A spin-8 Bose gas with collision energies 7, 6, 0, 3, 3, 1, 7, 1, 1: bounds for all particle numbers

N bosons of spin f = 8 share one spatial mode, so each has 17 states. With n_F the number of pairs of total spin F = 0, 2, 4, 6, 8, 10, 12, 14, 16,
H = 7 n₀ + 6 n₂ + 3 n₆ + 3 n₈ + n₁₀ + 7 n₁₂ + n₁₄ + n₁₆.
Bound the ground-state energy E_N for every N, and the energy per pair e = lim 2E_N/N².

Bounds are rounded outwards (lower ones down, upper ones up), and the certificate's constant and x_F terms down. Gaps and percentages come from the printed numbers, and pair fractions are rounded to sum to 1.

The energy per pair is linear in the fractions x_F of pairs with each F, and any condensate bounds it from above. In one Zeeman state the x_F are squared Clebsch–Gordan coefficients, and the energies are about 1 for |8⟩, 1 for |7⟩, 3.092 for |6⟩, 2.091 for |5⟩, 2.311 for |4⟩, 2.367 for |3⟩, 1.946 for |2⟩, 2.488 for |1⟩ and 2.642 for |0⟩. The lowest has x = (0, 0, 0, 0, 0, 0, 0, 15/31, 16/31). Among all superpositions of two Zeeman states, the following have the two lowest interior minima. The state √p |5⟩ + √(1 − p) |−2⟩ has at most (1395/667) p² + 1.9457 (1 − p)² + 2.4250 p(1 − p), which is at most 1.613 at p = 0.455. The state √p |3⟩ + √(1 − p) |1⟩ has at most 2.3671 p² + 2.4877 (1 − p)² + 2.2400 p(1 − p), which is at most 1.773 at p = 0.523. A search over all 17 amplitudes finds nothing below the best of these, so e ≤ 1.000, with x ≈ (0, 0, 0, 0, 0, 0, 0, 0, 1.000).

For k = 1, …, 16, the rank-k multipole's square, N + 2 Σ R_k(F) n_F with the 6j symbol R_k(F) = 17{8 8 F; 8 8 k}, isn't negative. So G_k = Σ R_k(F) x_F ≥ −1/(N − 1), which tends to 0. Minimizing over the x_F under such conditions bounds e from below. Start from e ≥ 0 at x₄ = 1, and each time impose the violated one that gains most. Only the closest runners-up are named, and bounds come from the unrounded minima.
1. G₁₄ ≈ x₀ − 0.182 x₂ − 0.2851 x₄ + 0.3483 x₆ + 0.2886 x₈ + 0.0667 x₁₀ + 0.0055 x₁₂ + 0.0001 x₁₄ + 5×10⁻⁷ x₁₆ is −0.285 there. Imposing G₁₄ ≥ 0 gives e ≥ 0.810, at x₄ ≈ 0.1896 and x₁₀ ≈ 0.8104. In its place, G₁₁ (which was −0.37) would give 0.596, G₆ (which was −0.42) would give 0.548 and G₁ (which was −0.86) would give 0.492.
2. G₉ = (−17480 x₀ + 5175 x₂ + 690 x₄ − 3915 x₆ + 5084 x₈ − 5309 x₁₀ + 5110 x₁₂ + 2761 x₁₄ + 64 x₁₆)/17480 is −0.239 there. Imposing G₉ ≥ 0 gives e ≥ 0.924, at x₄ ≈ 0.076, x₁₀ ≈ 0.323 and x₁₄ ≈ 0.601. In its place, G₅ (which was −0.22) would give 0.917, G₁₀ (which was −0.059) would give 0.898 and G₆ (which was −0.16) would give 0.868.
3. G₃ = (−1596 x₀ − 1211 x₂ − 469 x₄ + 301 x₆ + 714 x₈ + 505 x₁₀ − 231 x₁₂ − 735 x₁₄ + 784 x₁₆)/1596 is −0.197 there. Imposing G₃ ≥ 0 gives e ≥ 0.945, at x₄ ≈ 0.055, x₁₀ ≈ 0.233, x₁₄ ≈ 0.428 and x₁₆ ≈ 0.284. In its place, G₄ (which was −0.10) would give 0.943.
All 16 now hold. As Σ x_F = 1,
7 x₀ + 6 x₂ + 3 x₆ + 3 x₈ + x₁₀ + 7 x₁₂ + x₁₄ + x₁₆ ≥ 0.9449 + 3.3 G₁₄ + 0.655 G₉ + 0.107 G₃ + 3.5171 x₀ + 5.543 x₂ + 1.0322 x₆ + 0.8644 x₈ + 5.8609 x₁₂,
so for every N, 0.9449 N(N − 1) − 4.062 N ≤ 2E_N ≤ N(N − 1). This certificate is rounded. The unrounded one, which isn't printed, proves the stronger 0.945.

Unrounded, the best condensate has, for k ≤ 8, G₁ ≈ 0.89, G₂ ≈ 0.70, G₃ ≈ 0.49, G₄ ≈ 0.30, G₅ ≈ 0.17, G₆ ≈ 0.079, G₇ ≈ 0.033, G₈ ≈ 0.012. Its excess of 0.0551 over 0.9449 comes from the certificate's terms (multiplier times value in the unrounded state), led by 0.107·0.491 for G₃ (95%) and 0.655·0.00366 for G₉ (4%). The other 1% is rounding.

Any q of the bosons have at least the q-particle ground energy, so that energy per pair also bounds e. It can be taken for the plain H, or after subtracting the best multiples of the G_k.
q | levels | e ≥, plain | e ≥, with G_k | gap | time
2 | 9 | 0.000 | 0.945 | 3.6% | 4 ms
3 | 41 | 0.663 | 0.952 | 3.2% | 0.2 s
4 | 177 | 0.904 | 0.972 | 1.8% | 0.6 s
Gaps are shares of 385/153 − 1.000, the gain over the mean pair energy. So 0.972 ≤ e ≤ 1.000, with the lower bound from the row q = 4, whose own certificate isn't printed.

At finite N, the bounds on E_N are:
N | ≥ (same certificate) | ≥ (linear program at this N) | ≤ (diagonalization) | ≤ (condensate)
4 | −2.5 | 1.8 | 5.5 | 6.0
5 | −0.8 | 3.4 | 9.9 | 10.0
6 | 1.9 | 6.3 | 15.0 | 15.0
8 | 10.2 | 14.6 | 28.0 | 28.0